Using the spin of an open shell in a 2-RDM bound: 9 electrons in 6 orbitals of the methylperoxyl radical with its O2–O3 bond stretched to 1.95 Å

The methylperoxyl radical (CH₃O₂, SMILES CO[O], with its heavy atoms numbered from the left), with its O2–O3 bond stretched from 1.30 to 1.95 Å. Its heavy atoms lie in the xy plane. We keep 9 electrons in 6 localized ROHF/cc-pVDZ orbitals of the doublet, and freeze the other 16. Filled in the mean field: 1 = s(O3), 2 = σ(O2–O3), 3 = pz(O2), 4 = p(O3). Half filled: 5 = pz(O3). Empty: 6 = σ*(O2–O3).

H = Σ h_pq E_pq + ½ Σ (pq|rs)(E_pq E_rs − δ_qr E_ps), where E_pq = a_p†a_q + b_p†b_q, and a and b annihilate up and down electrons. Our bounds are for this finite model, defined by these rounded integrals, with h_pq = h_qp, (pq|rs) = (qp|rs) = (rs|pq) and all others zero. Repulsion integrals under 2 were replaced by their mean field. All energies are in millihartree.
h11 = −5580, h22 = −4459, h33 = −3536, h44 = −4947, h55 = −5003, h66 = −4255, h12 = −221, h14 = 5, h16 = 132, h24 = 9, h26 = 636, h35 = −91, h46 = −9
(11|11) = 813, (11|22) = 522, (11|33) = 251, (11|44) = 771, (11|55) = 783, (11|66) = 507, (22|22) = 553, (22|33) = 468, (22|44) = 508, (22|55) = 514, (22|66) = 556, (33|33) = 785, (33|44) = 257, (33|55) = 261, (33|66) = 535, (44|44) = 801, (44|55) = 731, (44|66) = 490, (55|55) = 826, (55|66) = 497, (66|66) = 595
(12|12) = 71, (14|14) = 155, (15|15) = 157, (16|16) = 72, (23|23) = 18, (24|24) = 22, (25|25) = 22, (26|26) = 234, (35|35) = 4, (36|36) = 24, (45|45) = 41, (46|46) = 20, (56|56) = 21
(11|12) = −18, (11|16) = 26, (11|24) = −2, (11|26) = −235, (11|35) = 28, (11|46) = 2, (22|12) = 41, (22|16) = −42, (22|26) = −20, (22|35) = 2, (33|12) = 19, (33|14) = −2, (33|16) = −39, (33|26) = 210, (33|35) = −36, (44|12) = 13, (44|14) = −2, (44|16) = −6, (44|24) = −3, (44|26) = −214, (44|35) = 26, (44|46) = 3, (55|12) = 13, (55|16) = −6, (55|24) = −2, (55|26) = −218, (55|35) = 30, (55|46) = 2, (66|12) = 24, (66|16) = −34, (66|24) = −2, (66|26) = 26, (66|35) = −6
(12|16) = −70, (12|26) = −6, (12|35) = 2, (13|15) = 8, (14|24) = 13, (14|46) = −12, (15|23) = 6, (15|25) = 13, (15|56) = −12, (16|26) = −10, (23|25) = 3, (23|36) = 20, (23|56) = −4, (24|46) = −21, (25|56) = −21, (26|35) = −26, (26|46) = −2, (34|45) = 2

How cheaply can we narrow the window on the energy E of the lowest doublet, and how much comes from its spin alone? The variational 2-RDM (two-electron reduced density matrix) lower bound, or bootstrap, is a semidefinite program. Its unknowns are the one- and two-body moments (expectation values), and it minimizes ⟨H⟩ under conditions that the true state meets. The moments that it finds, the minimizer, need not be those of any state. They can be taken real, and averaged over spin rotations and the changes of orbitals' signs that leave H unchanged. For an open shell, averaging over rotations makes the program smaller but the bound weaker. We start with the sum rules ⟨N⟩ = 9, ⟨E_pq N⟩ = 9⟨E_pq⟩ and ⟨S²⟩ = ¾, and with ⟨O†O⟩ ≥ 0 for every O that removes two electrons (the P condition), adds two (Q) or moves one (G). Our plan from the start is to take the state with Sz = S in place of the average over rotations. In the first step we compare that with some cheap conditions, and then we set a target for the gap. At each later step we try further conditions, going on to larger ones, up to a limit, if none gains much. We shortlist them by their results, and from that list keep the cheapest that meets the target, or else the cheapest that gains at least two thirds as much as the best.

For orbital 1, say, α1 = a1†a1, β1 = b1†b1, α1′ = 1 − α1, n1 = E11, m1 = 2 − n1, q1 = n1 − 1, S1 is its spin, and s1 and d1 project on single and double occupation. A configuration lists the number of electrons in each orbital. The upper bound comes from a truncated configuration-interaction (CI) trial state, here CI in the configurations 222210, 202212, 212211, 211221, 221220, 112212, 122211, 022212, 201222, 220212, 222111 and 212112, at −24267.22. Its main configurations, with their weights rounded down, are 222210 81.9%, 202212 12.3%, 212211 4.3%, 112212 0.42%, 211221 0.35%, 221220 0.25%. We build several such states with the help of full CI, which is affordable here, and pick one with a small error. Full CI also guides the search, by showing how much is left to gain. Numbers are computed in floating point unless they are called proved. Proved bounds are rounded outwards. Unproved energies and gains can be off by 1 in their last digit, as we round them so that they add up. Working uses the printed numbers, an expectation value given without working uses the unrounded moments, and a 0 may be a small number rounded.

Step 1. P, Q and G give −24274.98, which leaves a gap of 7.76. We show a few of the moments, rounded, in units of 10⁻⁴. We mostly pick ones that differ a lot from the trial state's, or that a test below depends on.
moment | meaning | trial state | minimizer
m3 | holes in pz(O2) | 74 | 416
q5 | excess electrons in pz(O3) | 64 | 345
s5 | pz(O3) singly occupied | 9936 | 9642
S2·S5 | spin correlation of σ(O2–O3) and pz(O3) | −128 | 46
E62 | an electron from σ(O2–O3) to σ*(O2–O3) | 405 | 416
E52² | a pair from σ(O2–O3) to pz(O3) | 0 | 180
E52E23 | electrons from σ(O2–O3) to pz(O3) and from pz(O2) to σ(O2–O3) | 59 | 257
Against the trial state, the minimizer changes the terms of H that move no electrons by +18.7. Among the others, it saves most on moving an electron from σ(O2–O3) to σ*(O2–O3) (−20.0).

In this step we search separately for inequalities that involve the total spin, and reserve up to two numbered tests for them, even if other kinds of test promise more. To find the other numbered tests, we scan thousands of simple inequalities and equations at the minimizer, and pick a few that it breaks, favouring short ones with a large estimated gain. For contrast, we sometimes add one that it meets.

(1) Let T = S1 + S4, the spin of s(O3) and p(O3), and R = S − T. They must couple to spin ½, so T·S = ½(S² + T² − R²) is 0 if T² = 0, and otherwise has these ranges: T² = ¾, −¼ to ¾; T² = 2, −½ to 1. So T² − T·S ≥ 0.
⟨T·R⟩ = ⟨S1·S2 + S1·S3 + S1·S5 + S1·S6 + S2·S4 + S3·S4 + S4·S5 + S4·S6⟩ = −33 + (−1) + 13 + (−7) + (−11) + 9 + 6 + 10 = −14
With T·S = T² + T·R, ⟨T² − T·S⟩ = ⟨−T·R⟩ = 14, so it holds. The trial state gives 31.

Erdahl's T2 condition is ⟨O†O + OO†⟩ ≥ 0 for any sum O of products of a creator followed by two annihilators. The three-body terms cancel.
(2) This tests the amplitude for moving an electron from σ(O2–O3) to σ*(O2–O3) with the T2 operators u = E52a6, v = E32a6 and w = E56a6, writing (u,v) for ⟨u†v + vu†⟩.
(u,u) = ⟨½ m2 + ½ n6 + ½ m2q5 − ½ m2n6 − ½ q5n6 − 2 S2·S5⟩ = ½(2907) + ½(3226) + ½(129) − ½(5667) − ½(284) − 2(46) = 63.5
(v,v) = ⟨m2 − ½ m2m3 − ½ m2n6 + ½ m3n6 − 2 S2·S3⟩ = 2907 − ½(253) − ½(5667) + ½(425) − 2(−39) = 237.5
(w,w) = ⟨½ + ½ q5 − ½ n6 + d6 − ½ q5n6⟩ = 5000 + ½(345) − ½(3226) + 1427 − ½(284) = 4844.5
(u,v) = ⟨−½ E53n6 + E52E23⟩ = −½(−151) + 257 = 332.5
(u,w) = ⟨½ E62n6 + ½ E52E65⟩ = ½(−351) + ½(3079) = 1364
(v,w) = ⟨½ E32E65⟩ = ½(12) = 6
For O = 6u − 3v − 2w, (O,O) = 36(63.5) + 9(237.5) + 4(4844.5) − 36(332.5) − 24(1364) + 12(6) = −20832.5, which is impossible. The trial state gives 4599.

(3) An orbital that is empty or doubly occupied acts as a spin ½ (Anderson's pseudospin), which adding a pair flips. W = ¼[(n2 − 1)(n5 − 1) + (E25² + E52²)] is a product of the pseudospins of σ(O2–O3) and pz(O3). It is ¼ or −¾ if neither is singly occupied, and otherwise 0. So W ≤ ¼(1 − s5).
⟨¼(1 − s5) − W⟩ = ⟨¼ − ¼ q5 − ¼ s5 + ¼ m2q5 − ½ E52²⟩ = 2500 − ¼(345) − ¼(9642) + ¼(129) − ½(180) = −54.5, which is impossible. The trial state gives 10.4.

T1 is like T2, but for products of three annihilators. Braces limit O to some orbitals. Three sets in braces give the orbitals for each of O's three factors. We can ask that a few orbitals have a positive reduced density matrix, with only the electron numbers and spins that the other orbitals can complete. Its higher moments are new unknowns, shared with any other condition on those orbitals.
A condition's cost is its number of Lagrange multipliers: one for an equation or inequality, and r(r + 1)/2 for each spin block with r rows, which makes 2034 for P, Q and G. Its least eigenvalue is that of its matrix at the current minimizer, in the moments' units, with a row for each distinct product of operators. Its gain is the rise in the bound when we add it and solve again. A density matrix has a row for each allowed state. Higher moments are chosen to make the least eigenvalue as large as possible, even where kept conditions share them.
Instead of averaging over rotations, we can take the member |ψ⟩ of the multiplet with Sz = S. Its up and down moments are then separate unknowns, the sum rules say that N↑ − 5, N↓ − 4 and S₊ = Σ a_p†b_p annihilate it, and each block has one change in Sz instead of one spin.
To search for good orbitals for a type of condition, we estimate the gains of many choices, solve with up to three of the most promising, and list the best. Other candidates may just take the orbitals of a numbered test. In all we solve with 13 conditions, and list 8.
condition | cost | least eigenvalue | gain
(2) with any coefficients | 6 | −449 | 0.95
density matrix of {2,5} | 14 | −27 | 0.14
(3) for every choice of orbitals | 30 | – | 0.07
T1 on {2,5}{2,6}{1,5,6} | 130 | −283 | 1.02
density matrix of {2,3,5,6} | 297 | −37 | 5.76
T2 on {2,5,6} | 423 | −509 | 3.47
T1 on {1,2,3,5,6} | 875 | −295 | 1.22
P, Q and G for Sz = S | 5772 | – | 5.87
Taking Sz = S gains most in this table, but we put a low cap on the others' cost. Adding all of T1 instead would gain 1.35 at a cost of 2695. As planned, we take Sz = S from now on, and the gap falls to 1.89. We set a target of 0.5.

Step 2.
moment | meaning | trial state | minimizer
s5 | pz(O3) singly occupied | 9936 | 9674
q5n6 | excess electrons in pz(O3) times electrons in σ*(O2–O3) | 42 | 249
α3 − β3 | spin density of pz(O2) | 64 | 286
α5 − β5 | spin density of pz(O3) | 9383 | 9149
E62 | an electron from σ(O2–O3) to σ*(O2–O3) | 405 | 448

The negative eigenvalues of the whole T1 matrix, over spin orbitals, add up to −205 in those units, with most weight on products of the orbitals 366 (24%), 236 (17%), 256 (16%) and 225 (12%). Those of T2 add up to −1471, led by 2†36 (8%), 6†26 (7%), 6†25 (6%) and 5†26 (6%).

(4) In a doublet, the spins of σ(O2–O3) and σ*(O2–O3) are correlated equally along every axis, since 3 S2z S6z − S2·S6 has spin 2, which can't couple ½ to ½.
⟨3 S2z S6z − S2·S6⟩ = ⟨−½ α2′α6 + ½ β2′α6 + ½ α2′β6 + a2†b6†b2a6 − ½ β2′β6⟩ = −½(1306) + ½(1458) + ½(1220) + 19 − ½(1429) = −9.5, which is impossible.

(5) X = β2′ + α5 − β6 takes integer values, so X(X − 1) ≥ 0.
⟨½X(X − 1)⟩ = ⟨β6 + β2′α5 − β2′β6 − α5β6⟩ = 1486 + 1409 − 1429 − 1480 = −14, which is impossible. The trial state gives 0.1.

Spin-resolved P, Q and G count only the part of O|ψ⟩ whose spin equals its Sz = M ≥ 0. With O′ = [S₊, O] and O″ = [S₊, O′], its squared norm is ⟨O†O⟩ − ⟨O′†O′⟩/(2M + 2) + ⟨O″†O″⟩/(2(2M + 2)(2M + 3)). The quadrupole sum rules say that all two-body operators of spin 2 have zero expectation in a doublet. A triangle inequality says that the probabilities of an occupation pattern on three spin orbitals and of its opposite have a nonnegative sum.
We solve with 10 conditions, and list 9.
condition | cost | least eigenvalue | gain
(5) alone | 1 | – | 0.03
T2 on {3,4} | 116 | −2.1 | 0.00
quadrupole sum rules | 120 | – | 0.11
T1 on {3}{1,2,6}{1,2,6} | 168 | −86 | 0.33
spin-resolved P | 786 | 15 | 0.00
spin-resolved Q | 786 | 0 | 0.00
all triangle inequalities | 880 | −13 | 0.03
T2 on {2,5,6}†{2,3}{3,6} | 1020 | −80 | 0.44
spin-resolved G | 3294 | −23 | 0.12
We keep T1 on {3}{1,2,6}{1,2,6}, and the gap falls to 1.56.

Step 3.
moment | meaning | trial state | minimizer
m3 | holes in pz(O2) | 74 | 290
s5 | pz(O3) singly occupied | 9936 | 9770
α3 − β3 | spin density of pz(O2) | 64 | 186
α5 − β5 | spin density of pz(O3) | 9383 | 9236
E62 | an electron from σ(O2–O3) to σ*(O2–O3) | 405 | 493

The negative eigenvalues of T1 add up to −54, led by 256 (23%), 266 (18%), 226 (18%) and 236 (11%). Those of T2 add up to −1040, led by 2†26 (6%), 6†26 (6%), 5†26 (6%) and 2†36 (5%).

(6) In a doublet, the spins of σ(O2–O3) and pz(O2) are correlated equally along every axis, since S2·S3 − 3 S2z S3z has spin 2, which can't couple ½ to ½.
⟨S2·S3 − 3 S2z S3z⟩ = ⟨−½ α2′α3′ + ½ β2′α3′ + ½ α2′β3′ − a2†b3†b2a3 − ½ β2′β3′⟩ = −½(0) + ½(18) + ½(71) − 17 − ½(69) = −7, which is impossible.

We solve with 16 conditions, and list 11.
condition | cost | least eigenvalue | gain
density matrix of {2,3,6} | 100 | – | 0.25
T2 on {3,4} | 116 | −4.0 | 0.00
quadrupole sum rules | 120 | – | 0.14
spin-resolved Q | 786 | 0 | 0.00
spin-resolved P | 786 | 18 | 0.00
T2 on {2,5,6}†{2,3}{3,6} | 1020 | −25 | 0.16
T1 on {1,2,6}{1,2,6}{3,5,6} | 1048 | −9.9 | 0.02
T2 on {2,5,6}†{3,6}{1,2,3} | 2592 | −34 | 0.28
T1 on {1,2,3,4,6} | 2660 | −18 | 0.06
T1 on {1,2,3,5,6} | 2660 | −10 | 0.02
spin-resolved G | 3294 | −21 | 0.12
We keep the density matrix of {2,3,6}, and the gap falls to 1.31.

Step 4.
moment | meaning | trial state | minimizer
m3 | holes in pz(O2) | 74 | 219
q5n6 | excess electrons in pz(O3) times electrons in σ*(O2–O3) | 42 | 172
α3 − β3 | spin density of pz(O2) | 64 | 161
α5 − β5 | spin density of pz(O3) | 9383 | 9262
E62 | an electron from σ(O2–O3) to σ*(O2–O3) | 405 | 482
Against the trial state, the minimizer changes the terms of H that move no electrons by +4.62. Among the others, it saves most on moving an electron from σ(O2–O3) to σ*(O2–O3) (−5.73), then two electrons from σ(O2–O3) and pz(O2) to pz(O3) and σ*(O2–O3) (−2.30).

The negative eigenvalues of T1 add up to −50, led by 266 (26%), 366 (21%), 236 (18%) and 256 (17%). Those of T2 add up to −1034, led by 5†26 (7%), 2†26 (5%), 2†45 (4%) and 6†26 (4%).

(7) X = β1′ + β2′ + α5 − α2′ − β6 takes integer values, so X(X − 1) ≥ 0.
⟨½X(X − 1)⟩ = ⟨α2′ + β6 − β1′α2′ + β1′β2′ + β1′α5 − β1′β6 − α2′β2′ − α2′α5 + β2′α5 + α2′β6 − β2′β6 − α5β6⟩ = 1290 + 1479 − 24 + 1 + 39 − 39 − 1203 − 1290 + 1398 + 1229 − 1414 − 1475 = −9, which is impossible. The trial state gives 1.1.

We solve with 18 conditions, and list 12. From a long list like this one we also drop some at random, but never the best of all.
condition | cost | least eigenvalue | gain
(7) alone | 1 | – | 0.02
quadrupole sum rules | 120 | – | 0.19
density matrices of {1,2,6}, {2,4,6}, {2,5,6} and {3,4,5} | 400 | – | 0.11
spin-resolved P | 786 | 18 | 0.00
spin-resolved Q | 786 | 0 | 0.00
T1 on {1,2,6}{1,2,3,6}{1,2,5,6} | 1916 | −11 | 0.04
T2 on {2,5,6}†{3,6}{1,2,3} | 2592 | −19 | 0.10
T1 on {1,2,3,4,6} | 2660 | −11 | 0.06
spin-resolved G | 3294 | −18 | 0.12
T2 on {2,4,6}†{3,5}{2,4,6} | 3312 | −29 | 0.20
all of T1 | 8610 | −18 | 0.12
T2 on {1,2,3,4,5,6}†{2,3,4,6}{2,3,4,5,6} | 45480 | −37 | 0.49
We keep T2 on {1,2,3,4,5,6}†{2,3,4,6}{2,3,4,5,6}, and the gap falls to 0.82.

Step 5. The unit is now 10⁻⁵.
moment | meaning | trial state | minimizer
m3 | holes in pz(O2) | 744 | 1743
s5 | pz(O3) singly occupied | 99362 | 98415
α3 − β3 | spin density of pz(O2) | 637 | 1369
α5 − β5 | spin density of pz(O3) | 93832 | 92875
E62 | an electron from σ(O2–O3) to σ*(O2–O3) | 4046 | 4730

The negative eigenvalues of T1 add up to −33, led by 366 (65%), 236 (16%), 256 (9%) and 223 (8%). Those of T2 add up to −931, led by 6†26 (6%), 2†36 (5%), 2†26 (5%) and 1†36 (4%).

(8) In a doublet, the spins of s(O3) and pz(O3) are correlated equally along every axis, since 3 S1z S5z − S1·S5 has spin 2, which can't couple ½ to ½.
⟨3 S1z S5z − S1·S5⟩ = ⟨−½ α1′α5 + ½ β1′α5 + ½ α1′β5 + a1†b5†b1a5 − ½ β1′β5⟩ = −½(285) + ½(403) + ½(61) + (−52) − ½(93) = −9, which is impossible.

condition | cost | least eigenvalue | gain
quadrupole sum rules | 120 | – | 0.04
spin-resolved Q | 786 | 0 | 0.00
spin-resolved P | 786 | 129 | 0.00
all triangle inequalities | 880 | 10 | 0.00
spin-resolved G | 3294 | −13 | 0.03
all of T1 | 8610 | −33 | 0.03
T2 on {1,2,3,4,5,6}†{1,2,3}{1,2,3,6} | 17334 | −71 | 0.21
T2 on {1,2,3,4,6} | 33350 | −73 | 0.29
We keep T2 on {1,2,3,4,5,6}†{1,2,3}{1,2,3,6}, and the gap falls to 0.61.

We stop here, as the bound is within 0.3 of the exact energy.

T2′ extends T2 by letting each of its two squares add its own single annihilators, on any of the same orbitals, to O.
The bound falls short of the target. All three spin-resolved conditions and the quadrupole sum rules, in place of our additions, would leave 1.69. Leaving out each addition in turn would lose 0.01, 0.01, 0.33 and 0.21. For comparison, P, Q and G for Sz = S would leave 1.45 with all of T1 at a cost of 8610, or 0.41 with all of T2′ at a cost of 109632.

For the conditions that we kept, the Lagrange multipliers write H as a constant plus terms with nonnegative expectation values (a sum-of-squares certificate, too long to print). Rounding them and the trial state, checking in exact arithmetic and rounding the result outwards proves −24267.84 ≤ E ≤ −24267.22.
Evaluating the certificate in the trial state shows where the remaining gap is, rounded so as to add up: 0.18 in Q, 0.06 in G, 0.01 in T1 on {3}{1,2,6}{1,2,6}, 0.24 in T2 on {1,2,3,4,5,6}†{2,3,4,6}{2,3,4,5,6} and 0.12 in T2 on {1,2,3,4,5,6}†{1,2,3}{1,2,3,6}. The other conditions have under 0.01 each. Full CI gives −24267.63, so 0.41 of the gap is the trial state's own error.